Thermal magnetization of the spin-½ transverse-field Ising ferromagnet on the chain of linked squares at T = 4

The infinite chain of linked squares has sites A, B, C and D in each cell (x). With a bare letter meaning cell 0, the bonds of type 1 are the translates of A–B, A–C, B–D and C–D; those of type 2 are the translates of A–D(−1). Each site has Pauli matrices X, Y, Z, and H is the sum of −XᵢXⱼ over bonds of type 1, −(1/4) XᵢXⱼ over bonds of type 2 and −(1/2) Zᵢ over sites. Bound ⟨Z₁⟩, where spin 1 is on A, in any equilibrium state at temperature T = 4 that has all of H's symmetries.

Bounds are rounded outwards (lower ones down, upper ones up), unless marked "about". Gaps come from the printed numbers.

In equilibrium no local operator a can lower the free energy, which gives the energy–entropy balance ⟨a†[H,a]⟩/T ≥ ⟨a†a⟩ ln(⟨a†a⟩/⟨aa†⟩). The right side is convex, and so at least its tangent (1 + t)⟨a†a⟩ − c⟨aa†⟩ whenever c ≥ eᵗ.

Number the nearby sites 2 = B, 3 = C, 4 = D(−1), 5 = D. Then [H, X₁] = −iY₁ and [H, Z₁] = 2iY₁X₂ + 2iY₁X₃ + (1/2)iY₁X₄, and so on. Symmetry, with complex conjugation, reduces the averages needed below to m₁ = ⟨Z₁⟩, m₂ = ⟨X₁X₂⟩, m₃ = ⟨X₁X₄⟩, m₄ = ⟨Z₂⟩, m₅ = ⟨Y₁Y₂⟩, m₆ = ⟨Z₁X₂X₃⟩, m₇ = ⟨Z₁X₂X₄⟩, m₈ = ⟨X₂X₃⟩ and m₉ = ⟨X₂X₄⟩. Each inequality is scaled to whole numbers.

For a lower bound:
a = X₁ has ⟨a†a⟩ = 1, ⟨aa†⟩ = 1 and ⟨a†[H,a]⟩ = m₁, and with t = 0, c = 1 gives m₁ ≥ 0.
So m₁ ≥ 0.

For an upper bound:
a = X₁ − iY₁ has ⟨a†a⟩ = 2 + 2m₁, ⟨aa†⟩ = 2 − 2m₁ and ⟨a†[H,a]⟩ = 2 + 2m₁ + 4m₂ + (1/2)m₃, and with t = 1/2, c = 5/3 gives 20 − 140m₁ + 24m₂ + 3m₃ ≥ 0.
a = X₁ − iY₁ − Z₁X₂ has ⟨a†a⟩ = 3 + 2m₁ + 2m₂, ⟨aa†⟩ = 3 − 2m₁ − 2m₂ and ⟨a†[H,a]⟩ = 6 + 4m₁ + 9m₂ + m₃ + m₄ + m₅ + 2m₆ + (1/2)m₇ + 4m₈ + m₉, and with t = 1, c = 11/4 gives 30 − 68m₁ − 58m₂ + 2m₃ + 2m₄ + 2m₅ + 4m₆ + m₇ + 8m₈ + 2m₉ ≥ 0.
Added with weights 5, 2, these make 160 − 836m₁ + 4m₂ + 19m₃ + 4m₄ + 4m₅ + 8m₆ + 2m₇ + 16m₈ + 4m₉ ≥ 0. As no m exceeds 1 in size, m₁ ≤ 221/836, about 0.264.

Imposing this for every a on k connected sites, at 12 equally spaced t up to ±0.6875, with stationarity and positive density matrices on k + 1 sites, is a semidefinite program. Gaps are relative to a 14-site cluster's uncertified 0.12.
k | shapes of k sites | unknown averages | m₁ ≥ | m₁ ≤ | gap | time
1 | 2 | 8 | 0.059 | 0.230 | 143% | 0.3 s
2 | 2 | 34 | 0.088 | 0.167 | 66% | 0.2 s
3 | 3 | 154 | 0.106 | 0.134 | 23% | 3 s

At k = 3, the range is [−0.971, 0.971] without the balance inequalities, [0.106, 0.220] with only the negative t, [0.088, 0.134] with only the positive t, and [0.102, 0.137] with four t up to ±0.5625. Leaving out stationarity gives [0.097, 0.145]. At other temperatures, with the t spaced to suit, it is [0.030, 0.033] at T = 16, [0.058, 0.065] at T = 8, [0.168, 0.252] at T = 2 and [0.204, 0.342] at T = 1.